A wire network of seven cells at flux 1/2 per square

· · 1 ·
2 3 4 5
6 4 4 ·
· 7 4 ·

Equal digits mark the unit squares of one cell, and thin wires follow the cells' outlines. With f = 1/2 flux quanta per square, bound the lowest eigenvalue λ of (−i d/ds − a)², where a is the vector potential along a wire and junctions are Kirchhoff. In a superconductor, λ sets the Little–Parks shift of Tc.

Bounds are rounded outwards (lower ones down, upper ones up). Percentages come from the printed bounds.

From the picture's lower left corner, the junctions are at A(1, 3), B(2, 3), C(3, 3), D(0, 2), E(1, 2), F(3, 2), G(1, 1), H(2, 0). A ring of length P whose flux is δ from an integer costs at least (2πδ/P)². Share out each wire's kinetic energy among rings:

cells enclosed | wires | P | flux | level | share | share×level ≥
1 | BC BC′ | 4 | 1/2 | π²/16 | 1/6 | 0.1028
2 | AD AE DE | 4 | 1/2 | π²/16 | 1/6 | 0.1028
3 | AB AE BE | 4 | 1/2 | π²/16 | 1/6 | 0.1028
5 | CF CF′ | 4 | 1/2 | π²/16 | 1/6 | 0.1028
6 | DE DG EG | 4 | 1/2 | π²/16 | 1/6 | 0.1028
7 | GH GH′ | 4 | 1/2 | π²/16 | 1/6 | 0.1028
3, 4 | AB AE BC CF EG FH GH | 10 | 5/2 | π²/100 | 2/3 | 0.0657
4, 7 | BC BE CF EG FH GH′ | 10 | 5/2 | π²/100 | 1/6 | 0.0164
1, 2, 3, 4, 5, 6 | AB AD BC′ CF′ DG FH GH | 16 | 9/2 | π²/256 | 1/6 | 0.0064

No wire's shares may exceed 1 in all, and each wire collects share×level from every ring through it. The phase θ is for later.

wire | cells beside it | ℓ | θ = 2πf∫x dy | share used | cost per probability
AB | 3 | 1 | 0 | 1 | 0.1028 + 0.0657 + 0.0064 = 0.1749
AD | 2 | 2 | 0 | 1/3 | 0.1028 + 0.0064 = 0.1092
AE | 2, 3 | 1 | −π | 1 | 0.1028 + 0.1028 + 0.0657 = 0.2713
BC | 1, 4 | 1 | 0 | 1 | 0.1028 + 0.0657 + 0.0164 = 0.1849
BC′ | 1 | 3 | −π | 1/3 | 0.1028 + 0.0064 = 0.1092
BE | 3, 4 | 2 | −2π | 1/3 | 0.1028 + 0.0164 = 0.1192
CF | 4, 5 | 1 | −3π | 1 | 0.1028 + 0.0657 + 0.0164 = 0.1849
CF′ | 5 | 3 | −4π | 1/3 | 0.1028 + 0.0064 = 0.1092
DE | 2, 6 | 1 | 0 | 1/3 | 0.1028 + 0.1028 = 0.2056
DG | 6 | 2 | 0 | 1/3 | 0.1028 + 0.0064 = 0.1092
EG | 4, 6 | 1 | −π | 1 | 0.1028 + 0.0657 + 0.0164 = 0.1849
FH | 4 | 3 | −6π | 1 | 0.0657 + 0.0164 + 0.0064 = 0.0885
GH | 4, 7 | 2 | −2π | 1 | 0.1028 + 0.0657 + 0.0064 = 0.1749
GH′ | 7 | 2 | −π | 1/3 | 0.1028 + 0.0164 = 0.1192

The cheapest wire bounds the whole, so λ ≥ 0.0885, set by FH. From above, London's trial state has constant modulus. If its phase winds (0, 0, 1, 2, 1, 1, 0) times around the cells, its loop currents 2πj obey Kirchhoff's equations, with lengths as resistances and winding − flux as the source:

4j₁ − j₄ = −1/2
4j₂ − j₃ − j₆ = −1/2
−j₂ + 4j₃ − 2j₄ = 1 − 1/2
−j₁ − 2j₃ + 10j₄ − j₅ − j₆ − 2j₇ = 2 − 2
−j₄ + 4j₅ = 1 − 1/2
−j₂ − j₄ + 4j₆ = 1 − 1/2
−2j₄ + 4j₇ = −1/2

Thus j ≈ (−0.1225, −0.0693, 0.1127, 0.0101, 0.1275, 0.1102, −0.1200), and Σj×(right side) ≈ 0.3311. Times 4π², over the total length 25, this gives λ ≤ 0.5229. The windings (0, 0, 1, 2, 0, 1, 0) give the next-lowest value, 0.5288.

Solving on each wire gives an exact count. The levels below k² number Σ⌊kℓ/π⌋ plus the negative pivots of the Hermitian matrix with diagonal Σ cot kℓ and off-diagonals −Σexp(iθ)/sin kℓ.

Here every kℓ is below π, so only the pivots count.

k | pivots, A to H | count
0.5553 | 3.72, 2.66, 2.73, 2.13, 3.48, 1.13, 2.11, 0.00053 | 0
0.5554 | 3.72, 2.66, 2.73, 2.13, 3.48, 1.13, 2.11, −0.0010 | 1

The count gives 0.30835 ≤ λ ≤ 0.30847. The rings reach 29% of that upper bound, and London's exceeds it by 70%.

The three methods at this and other fields:

flux f | rings' bound, best shares | λ | London's bound | windings
1/12 | 0.0332 | 0.0620 to 0.0621 | 0.0752 | (0, 0, 0, 1, 0, 0, 0)
1/6 | 0.0462 | 0.0771 to 0.0772 | 0.0831 | (0, 0, 0, 1, 0, 0, 0)
1/4 | 0.0758 | 0.172 to 0.173 | 0.239 | (0, 0, 0, 2, 0, 0, 0)
1/3 | 0.0401 | 0.229 to 0.230 | 0.333 | (0, 0, 0, 2, 0, 0, 0)
5/12 | 0.0851 | 0.285 to 0.286 | 0.429 | (0, 1, 0, 2, 0, 0, 0)
1/2 | 0.0904 | 0.30835 to 0.30847 | 0.523 | (0, 0, 1, 2, 1, 1, 0)